Certifying the spin gap of an open chain of 8 sites in the extended Hubbard model

The eight sites have one orbital each, and the seven bonds are 1–2–…–8. The Hamiltonian is H = −t Σ hᵢⱼ + U Σ nᵢ↑nᵢ↓ + V Σ (nᵢ − 1)(nⱼ − 1), where hᵢⱼ = Σσ (c†ᵢσ cⱼσ + h.c.) hops along a bond. Here t = 1, U = 2 and V = 1 on the bonds, so energies are in units of t.

For eight electrons in this finite lattice model, E(S) is the lowest energy with total spin S. Which spin lies lowest, and by how much?

Bounds are rounded outwards (lower ones down, upper ones up). Gaps and percentages come from the rounded numbers.

The one-electron levels are ±1.879, ±1.532, ±1 and ±0.347, so eight free electrons close a shell below a gap of 0.694. Site by site, the frontier orbitals are (0.46, 0.16, −0.41, −0.30, 0.30, 0.41, −0.16, −0.46) at −0.347 and (0.46, −0.16, −0.41, 0.30, 0.30, −0.41, −0.16, 0.46) at 0.347. Sites 1, 3, 5 and 7 form one sublattice, against four in the other, so Ovchinnikov's rule suggests S = 0. The table has the first four of the five possible spins.

S | multiplets | free electrons | E(S) ≤ (numerical eigenvector)
0 | 1,764 | −9.52 | −7.566
1 | 2,352 | −8.82 | −6.928
2 | 720 | −6.82 | −5.201
3 | 63 | −3.76 | −2.768

The trial states suggest Δ = E(1) − E(0) ≈ 0.638, but a positive lower bound on Δ needs a lower bound on E(1) above −7.566. We minimize ⟨H⟩ over moments for which ⟨A†B⟩ is a positive semidefinite matrix, and verify the dual solution in interval arithmetic. The sector enters as ⟨A†Z⟩ = 0 for Z = Σnᵢ − 8 and the total Sᶻ − S and S⁺, which annihilate a multiplet's top state. Moments are averaged over particle–hole conjugation and the symmetry (1↔8, 2↔7, 3↔6, 4↔5). Rung 0 draws A and B from 1, cᵢσ, nᵢ, nᵢ↑nᵢ↓, cᵢ↑cᵢ↓ and the spins Sᵢ, and each later rung adds a family, all together with adjoints, spin-rotated images and i ↔ j.

rung | added | moments | seconds | E(0) ≥ | E(1) ≥ | Δ ≥ | Δ ≤
0 | – | 78 and 132 | 0.06 | −9.518 | −8.823 | −1.257 | 2.590
1 | nᵢ↓cᵢ↑ on the 8 sites | 100 and 176 | 0.07 | −9.089 | −8.460 | −0.894 | 2.161
2 | c†c and cc on all 28 pairs (the D, Q and G conditions) | 388 and 938 | 1.4 | −7.602 | −6.960 | 0.606 | 0.674
3 | Sᶻᵢcⱼ↑ + S⁻ᵢcⱼ↓ on the 7 bonds | 433 and 1022 | 1.7 | −7.602 | −6.960 | 0.606 | 0.674
4 | nᵢcⱼ↑ on the 7 bonds | 508 and 1172 | 2.0 | −7.601 | −6.960 | 0.606 | 0.673
5 | c†ⱼ↓cᵢ↑cᵢ↓ on the 7 bonds | 613 and 1382 | 2.6 | −7.596 | −6.959 | 0.607 | 0.668
6 | Sᶻᵢcₖ↑ + S⁻ᵢcₖ↓ on the 6 pairs i, k two bonds apart | 717 and 1610 | 3.3 | −7.594 | −6.958 | 0.608 | 0.666
7 | the spin-½ parts of c†cc, one factor per site, on the 6 connected triples | 1128 and 2464 | 9.1 | −7.578 | −6.943 | 0.623 | 0.650

Rung 2 is the first to prove Δ > 0, and the last bracket is 4.2% as wide as the expected gap. For the other spins, rung 0 without the condition on S⁺ gives E(S) ≥ −6.823 for all S ≥ 2. So the ground state is a singlet, as the sublattice count suggested, and these bounds put every other spin at least 0.623 higher. Here the sectors are small enough for verified Cholesky factorizations of H − E. With the numerical eigenvectors they give −7.5663 ≤ E(0) ≤ −7.5662 and −6.9289 ≤ E(1) ≤ −6.9288, so 0.6373 ≤ Δ ≤ 0.6375. The differences of each rung's two lower bounds, 0.629, 0.642, 0.642, 0.641, 0.637, 0.636 and 0.635 from rung 1 on, are only estimates. At rung 6, a rotation-invariant mixture with only ⟨S²⟩ ≥ 2 has 717 moments and gives E(1) ≥ −7.048, a loss of 0.090. Keeping Sᶻ = 1 but dropping the condition on S⁺ gives −6.958, with no loss at these digits.

Some uncertified moments at rung 7, beside the symmetry-averaged trial states', are:

moment | S = 0, optimum | S = 0, trial | S = 1, optimum | S = 1, trial
⟨Sᶻ₁⟩ | 0.000 | 0.000 | 0.257 | 0.258
⟨Sᶻ₂⟩ | 0.000 | 0.000 | −0.022 | −0.026
⟨Sᶻ₃⟩ | 0.000 | 0.000 | 0.191 | 0.194
⟨Sᶻ₄⟩ | 0.000 | 0.000 | 0.074 | 0.074
⟨h₁₂⟩ | 1.722 | 1.731 | 1.349 | 1.355
⟨h₂₃⟩ | 0.870 | 0.861 | 1.253 | 1.258
⟨h₃₄⟩ | 1.550 | 1.560 | 0.916 | 0.906
⟨h₄₅⟩ | 0.935 | 0.927 | 1.468 | 1.480
electrons per orbital at −1.000 | 1.952 | 1.954 | 1.934 | 1.938
electrons per orbital at −0.347 | 1.919 | 1.924 | 1.026 | 1.022
electrons per orbital at 0.347 | 0.081 | 0.076 | 0.974 | 0.978
electrons per orbital at 1.000 | 0.048 | 0.046 | 0.066 | 0.062

For other values of V the first rungs give these lower bounds on Δ.

V | E(0) ≤ | E(1) ≤ | difference | rung 1 | rung 2 | rung 3 | rung 4 | rung 5 | rung 6 | rung 7
0 | −6.225 | −5.768 | 0.457 | 0.165 | 0.401 | 0.407 | 0.411 | 0.426 | 0.432 | 0.443
0.25 | −6.510 | −6.023 | 0.487 | −0.044 | 0.440 | 0.441 | 0.447 | 0.458 | 0.463 | 0.474
0.5 | −6.824 | −6.300 | 0.524 | −0.286 | 0.483 | 0.483 | 0.487 | 0.495 | 0.499 | 0.512
2 | −10.168 | −8.653 | 1.515 | −2.108 | 1.298 | 1.298 | 1.321 | 1.336 | 1.343 | 1.408